Weighted cluster bounds for the extended Hubbard model on the ladder with unequal legs at n = 1

Spin-½ electrons move on an infinite one-dimensional lattice with sites A and B in each cell. Each cell's bonds, with the far end's cell offset in brackets, are of three types:
  α (one leg): A–A(1), with t = 1, V = 1
  β (the other leg): B–B(1), with t = 0.7, V = 0.7
  γ (rungs): A–B, with t = 0.25, V = 0.25
Each site has three bonds.

  H = Σ_bonds [−t T_ij + V q_i q_j] + Σ_sites (U/2) q_i²,

with T_ij = Σ_σ (c†_iσ c_jσ + h.c.) and q_i = n_i − 1. Here U = 4. There is n = 1 electron per site, and e is the ground-state energy per site. How well do clusters of 2 to 8 sites bound e from below?

Bounds are rounded outwards (lower ones down, upper ones up), and levels are rounded down unless marked “about”. Unless stated otherwise, gaps and percentages come from the printed numbers.

Single bonds. Sharing each site's terms equally among its bonds writes H as a sum of two-site operators h.
  α, 1 per cell (1 = A, 2 = A): h = −T_12 + q_1 q_2 + (2/3)(q_1² + q_2²). With N = 0 to 4 electrons the lowest levels are 7/3, −1/3, 1/6 − (1/6)√145 ≥ −1.8403, −1/3 and 7/3.
  β, 1 per cell (1 = B, 2 = B): h = −0.7 T_12 + 0.7 q_1 q_2 + (2/3)(q_1² + q_2²). The levels are 61/30, −1/30, −1.1188, −1/30 and 61/30.
  γ, 1 per cell (1 = A, 2 = B): h = −0.25 T_12 + 0.25 q_1 q_2 + (2/3)(q_1² + q_2²). The levels are 19/12, 5/12, 13/24 − (1/24)√313 ≥ −0.1955, 5/12 and 19/12.
The minima add, so e ≥ [−1.8403 − 1.1188 − 0.1955]/2 = −1.5773.

Upper bounds come from trial states. Uncorrelated sites, filled at random so as to minimize just the on-site terms, have energy 0. A Hartree–Fock state in a doubled cell (local spins up to 0.42, hardly any net spin) gives e ≤ −0.4419. Matrix-product states of bond dimension 16, 40 and 100 give e ≤ −0.4996, −0.5114 and −0.5173. A gap is the distance from a lower bound to −0.5173, relative to the energy 0.5173 gained over the uncorrelated sites.

Anderson's clusters. Averaging a ground state over the lattice's symmetries keeps its energy and gives equivalent terms equal means. So if a cluster operator h has the same total coefficient, for each type of term, as one cell of H, then 2e = ⟨h⟩, which is at least the lowest level λ of h over all sectors of particle number and Sᶻ. Particle–hole symmetry makes a chemical potential unnecessary. A cluster's means refer to the lowest state of h, or to a mixture if there are several. Several clusters (I, II, …) may share h, and then their λ add. In equal sharing, each of them counts once for every symmetric copy that it has per cell. The table gives the lower bound on e when each total is shared equally, and when the shares are optimized. Sites are named by position, so B1 is site B of cell 1.
row | sites | shape | bonds | largest sector | equal weights | optimized | gap | seconds
(a) | A0 B0 A1; B0 B1 B2 | path; path | 1α 1γ; 2β | 9 | −1.1575 | −1.0290 | 99% | <0.1
(b) | A0 B0 A1 B1 | 4-ring | 1α 1β 2γ | 36 | −1.2287 | −1.2287 | 138% | <0.1
(c) | A0 B0 A1 B1 A2 | 4-ring, one dangling site | 2α 1β 2γ | 100 | −0.9284 | −0.8744 | 69% | 0.1
(d) | A0 A1 B1 A2 B2 A3 | 4-ring, two dangling sites | 3α 1β 2γ | 400 | −0.9265 | −0.8575 | 66% | 0.2
(e) | A0 B0 A1 B1 A2 B2 | two 4-rings | 2α 2β 3γ | 400 | −0.7594 | −0.6631 | 28% | 0.2
(f) | A0 A1 B1 A2 B2 A3 A4 | 4-ring, three dangling sites | 4α 1β 2γ | 1225 | −0.8704 | −0.8184 | 58% | 1
(g) | A0 B0 A1 B1 A2 B2 A3 | two 4-rings, one dangling site | 3α 2β 3γ | 1225 | −0.7443 | −0.6403 | 24% | 2
(h) | A0 A1 A2 B2 A3 B3 A4 A5 | 4-ring, four dangling sites | 5α 1β 2γ | 4900 | −0.8675 | −0.8139 | 57% | 7
(i) | A0 B0 A1 B1 A2 B2 A3 B3 | three 4-rings | 3α 3β 4γ | 4900 | −0.7316 | −0.6194 | 20% | 8
With equal weights (b), (f) and (h) each lose to some smaller cluster. Optimized, (e) with 6 sites beats every equal-weight row.

Number the sites as listed, from 1. Row (a) has bonds α 13, γ 12 in I and β 12 23 in II. Its optimized weights round to
  h on I = −T_13 − 0.25 T_12 + 1.31 q_1² + 0.69 q_3² + 0.01 q_2² + q_1 q_3 + 0.25 q_1 q_2.
  h on II = −0.7(T_12 + T_23)/2 + 0.25(q_1² + q_3²)/2 + 1.74 q_2² + 0.7(q_1 q_2 + q_2 q_3)/2.
With 0, 1, 2, … electrons the lowest levels are about 3.26, 0.03, −1.603, −1.605, −1.603, 0.03, 3.26 on I; 2.69, 0.13, −0.39, −0.454, −0.39, 0.13, 2.69 on II. The proved minima give e ≥ [−1.6046 − 0.4536]/2 = −1.0291. A separate certificate, not shown, has less rounded coefficients, and its own minima over all particle numbers give −1.0290.

Row (d) has bonds α 12 24 46, β 35, γ 23 45. Its optimized weights round to
  h = −0.49(T_12 + T_46)/2 − 0.51 T_24 − 0.7 T_35 − 0.25(T_23 + T_45)/2 + 0.19(q_1² + q_6²)/2 + 1.81(q_2² + q_4²)/2 + 2(q_3² + q_5²)/2 + 0.51(q_1 q_2 + q_4 q_6)/2 + 0.49 q_2 q_4 + 0.7 q_3 q_5 + 0.25(q_2 q_3 + q_4 q_5)/2.
The levels are about 5.95, 3.37, 1.11, −0.26, −1.38, −1.58, −1.715, −1.58, −1.38, −0.26, 1.11, 3.37, 5.95. The proved minimum gives e ≥ −1.7150/2 = −0.8575.

Row (e) has bonds α 13 35, β 24 46, γ 12 34 56. Its optimized weights round to
  h = −(T_13 + T_35)/2 − 0.7(T_24 + T_46)/2 − 0.01(T_12 + T_56)/2 − 0.24 T_34 + 0.17(q_1² + q_5²)/2 + 1.83 q_3² + 0.27(q_2² + q_6²)/2 + 1.73 q_4² + (q_1 q_3 + q_3 q_5)/2 + 0.7(q_2 q_4 + q_4 q_6)/2 + 0.09(q_1 q_2 + q_5 q_6)/2 + 0.16 q_3 q_4.
The levels are about 5.95, 2.67, 0.13, −0.67, −1.20, −1.306, −1.326, −1.306, −1.20, −0.67, 0.13, 2.67, 5.95. The proved minimum gives e ≥ −1.3265/2 ≥ −0.6633. A separate certificate with less rounded coefficients gives −0.6631.

Row (g) has bonds α 13 35 57, β 24 46, γ 12 34 56. In its certificate, h is the sum over rows of the coefficient times the average of the operators.
operators | equal share | mean at equal shares (uncertified) | optimized coefficient, rounded
T_ij on α bonds, total −1:
  T_13 | 1/3 | 1.65 | −0.18
  T_35 | 1/3 | 0.75 | −0.51
  T_57 | 1/3 | 1.65 | −0.31
T_ij on β bonds, total −0.7:
  T_24 | 1/2 | 1.16 | −0.35
  T_46 | 1/2 | 1.19 | −0.35
T_ij on γ bonds, total −0.25:
  T_12 | 1/3 | 0.10 | −0.03
  T_34 | 1/3 | 0.04 | −0.15
  T_56 | 1/3 | 0.13 | −0.07
q_i² on A, total 2:
  q_1² | 1/4 | 0.28 | 0.1
  q_3² | 1/4 | 0.32 | 0.88
  q_5² | 1/4 | 0.33 | 0.92
  q_7² | 1/4 | 0.27 | 0.1
q_i² on B, total 2:
  q_2² | 1/3 | 0.16 | 0.05
  q_4² | 1/3 | 0.27 | 1.72
  q_6² | 1/3 | 0.16 | 0.23
q_i q_j on α bonds, total 1:
  q_1 q_3 | 1/3 | −0.24 | 0.38
  q_3 q_5 | 1/3 | −0.09 | 0.48
  q_5 q_7 | 1/3 | −0.24 | 0.14
q_i q_j on β bonds, total 0.7:
  q_2 q_4 | 1/2 | −0.13 | 0.26
  q_4 q_6 | 1/2 | −0.14 | 0.44
q_i q_j on γ bonds, total 0.25:
  q_1 q_2 | 1/3 | −0.01 | 0
  q_3 q_4 | 1/3 | −0.01 | 0.15
  q_5 q_6 | 1/3 | −0.01 | 0.1
The levels are about 5.95, 3.22, 0.99, −0.33, −0.88, −1.09, −1.231, −1.281, −1.231, −1.09, −0.88, −0.33, 0.99, 3.22, 5.95. The proved minimum gives e ≥ −1.2807/2 ≥ −0.6404. A separate certificate with less rounded coefficients gives −0.6403. Equal weights let ⟨T_57⟩ exceed ⟨T_35⟩ by 0.90, and the optimum brings both to about 1.26.

Reweighting (g) gains 0.1040, or 46% of its gap at equal weights. By the unrounded bounds of separate runs, reweighting only q_i² gives 41% of that gain, only T_ij gives 26% and only q_i q_j gives 15%. Reweighting all but q_i² gives 29%, all but T_ij gives 87% and all but q_i q_j gives over 99%.

The gap 0.1230 of (g) splits among the terms of H by the difference of their uncertified means:
term | coefficient per site | mean in the bound | in the best trial state | part of the gap
T_ij on α bonds | −0.5 | 1.26005 | 1.05570 | 0.102
T_ij on β bonds | −0.35 | 1.10732 | 0.86449 | 0.085
T_ij on γ bonds | −0.125 | 0.12254 | 0.10718 | 0.002
q_i² on A | 1 | 0.30911 | 0.25351 | −0.056
q_i² on B | 1 | 0.20043 | 0.15694 | −0.043
q_i q_j on α bonds | 0.5 | −0.16180 | −0.11637 | 0.023
q_i q_j on β bonds | 0.35 | −0.09971 | −0.07185 | 0.010
q_i q_j on γ bonds | 0.125 | −0.00837 | −0.00524 | 0.0004

Result: −0.6194 ≤ e ≤ −0.5173, a gap of 20%. The lower bound comes from row (i), by a separate certificate that is not shown. The best mean-field energy found, −0.4419, is too high by 0.0754 to 0.1775.